Stretching zero-point energy of 4-methyl-1H-imidazole

Consider the 6 bonds to hydrogen of 4-methyl-1H-imidazole (SMILES Cc1c[nH]cn1), leaving out all other motion: 1 is C–H (1.100 Å, a = 1.94 Å⁻¹); 2 and 3 are C–H (1.103 Å, a = 1.95 Å⁻¹); 4 is C–H (1.091 Å, a = 1.89 Å⁻¹); 5 is N–H (1.012 Å, a = 2.13 Å⁻¹); 6 is C–H (1.087 Å, a = 1.9 Å⁻¹). With Δrᵢ a bond's extension and aᵢ its Morse parameter, let xᵢ = aᵢΔrᵢ ∈ ℝ, pᵢ = −i∂/∂xᵢ and yᵢ = 1 − exp(−xᵢ). Wilson's kinetic matrix and B3LYP/def2-SVP force constants, rounded and without couplings under 0.4%, give symmetric matrices g and f. In cm⁻¹, H = p·gp + y·fy, with

p·gp = 68.2p₁² + 68.9(p₂² + p₃²) + 64.8p₄² + 81.3p₅² + 65.5p₆² − 3.3(p₁p₂ + p₁p₃) − 3.1p₂p₃,
y·fy = 35600y₁² + 34600(y₂² + y₃²) + 40500y₄² + 41100y₅² + 40800y₆² + 280(y₁y₂ + y₁y₃) + 510y₂y₃.

Bound its lowest eigenvalue E. All claims are about this model, not about experiment.

Bounds, including any figure marked "at least", are rounded outwards (lower ones down, upper ones up); within lower bounds, ε and d·η/2 are rounded up, and the bonds' energies down. The percentages below come from the printed numbers.

Uncoupled, each bond would be a Morse oscillator with energy √(gᵢᵢfᵢᵢ) − gᵢᵢ/4, in all 1541.1284 + 2·1526.7763 + 1603.8000 + 1807.6329 + 1618.3727 = 9624.4866. Since |2gᵢⱼpᵢpⱼ| ≤ ε(gᵢᵢpᵢ² + gⱼⱼpⱼ²) for ε = |gᵢⱼ|/√(gᵢᵢgⱼⱼ), and likewise for f, paying for the cross terms leaves the shares (0.95, 0.952, 0.952, 1, 1, 1) of the gᵢᵢ and (0.992, 0.988, 0.988, 1, 1, 1) of the fᵢᵢ. So E ≥ 1496.43 + 2·1481.02 + 1603.79 + 1807.63 + 1618.37 = 9488.26, and with one quantum in bond 2 the next level is at least 12351.92.

Completing a square with any vector field F(x) gives p·gp ≥ div F − F·g⁻¹F. Take F = N(y − η) for a matrix N with diagonal d, so that div F = Σdᵢ(1 − yᵢ), and put η = f⁻¹d/2. What remains is a quadratic form, and

E ≥ tr N − d·η/2 whenever f − Nᵀg⁻¹N ⪰ 0.

For N = diag(1526.3, 1516.1, 1516.1, 1620, 1827.9, 1634.7) that matrix has the pivots 1400, 860, 3.94, 2.60, 2.38 (the rest are exactly zero), and E ≥ 9641.1 − 101.98. The choice N = √(gf) makes the matrix vanish. Its trace is half the sum of the harmonic frequencies 3038.1, 3111.0, 3141.3, 3240.0, 3269.5, 3655.9, which before their rounding is at least 9727.9224. It has d = (1557.87, 1543.67, 1543.67, 1620.00, 1827.96, 1634.75) and η = (0.0217, 0.0221, 0.0221, 0.0200, 0.0222, 0.0200), whose unrounded values give d·η/2 ≤ 103.8570.

From above, take the product of exp(−bᵢ(1 − mᵢ)xᵢ + bᵢyᵢ), with b = (22.85, 22.41, 22.41, 25, 22.48, 24.96) and means ⟨y⟩ = m = (0.0217, 0.0221, 0.0221, 0.02, 0.0222, 0.02). Its energy is 4760.619 (kinetic) + 4760.535 (variances) + 103.855 (m·fm). Ritz's method multiplies it by polynomials in y. Each distance below is to the best opposite bound, 9624.072651 or 9624.072652, relative to the anharmonic correction 103.8570.

method | bound | distance | time
N diagonal | ≥ 9539.12 | 82% | 30 ms
N on bonds that meet (12 entries) | ≥ 9624.0654 | 0.0070% | 30 ms
N full (36 entries) | ≥ 9624.0654 | 0.0070% | 6 ms
degree 0 (1 function) | ≤ 9625.01 | 0.90% | 30 ms
degree 2 (28 functions) | ≤ 9624.087 | 0.014% | 40 ms
degree 4 (210 functions) | ≤ 9624.072676 | 2.4×10⁻⁵% | 50 ms
degree 6 (924 functions) | ≤ 9624.072652 | 9.6×10⁻⁷% | 70 ms

Temple's inequality, with the variance 0.001542 at degree 6 and the next level's bound 12351.92, gives E ≥ 9624.072651. That beats the full N. So 9624.072651 ≤ E ≤ 9624.072652 for 4-methyl-1H-imidazole, and the uncoupled value is too high by at least 0.41.

Forcing some entries of N to zero, and maximizing its trace again, shows what the 5 kinds of pair with the largest |NᵢⱼNⱼᵢ| are worth; the loss is the fall in the lower bound. Couplings are relative to the geometric mean of the diagonal, and the correlation of the y's is the Ritz state's.

pairs | bonds | in g | in f | correlation | loss
(1,2) (1,3) | C–H, C–H | −0.024 | 0.004 | −0.014 | 44
(2,3) | C–H, C–H | −0.022 | 0.007 | −0.015 | 23
(1,4) | C–H, C–H | 0 | 0 | 0.000 | <0.3
(1,5) | C–H, N–H | 0 | 0 | 0.000 | <0.3
(1,6) | C–H, C–H | 0 | 0 | 0.000 | <0.3

For other masses, recalculate the full N, and the Ritz value at degree 6 with b and m adapted to the new g. A deuteron on bond 1 makes g₁₁ = 36.75 and 9217.2061 ≤ E ≤ 9217.2145. A deuteron on bond 2 makes g₂₂ = 37.12 and 9220.9291 ≤ E ≤ 9220.9374. A deuteron on bond 4 makes g₄₄ = 34.95 and 9201.2653 ≤ E ≤ 9201.2726. A deuteron on bond 5 makes g₅₅ = 43.39 and 9140.9985 ≤ E ≤ 9141.0057. A deuteron on bond 6 makes g₆₆ = 35.33 and 9197.4701 ≤ E ≤ 9197.4774. In this model deuterium therefore prefers bond 5 (N–H), by at least 56 cm⁻¹.

Gaps and ratios use the printed bounds unless stated. Intermediate decimals and uncertified values are each rounded from full precision. The final lower bound is from Temple's inequality.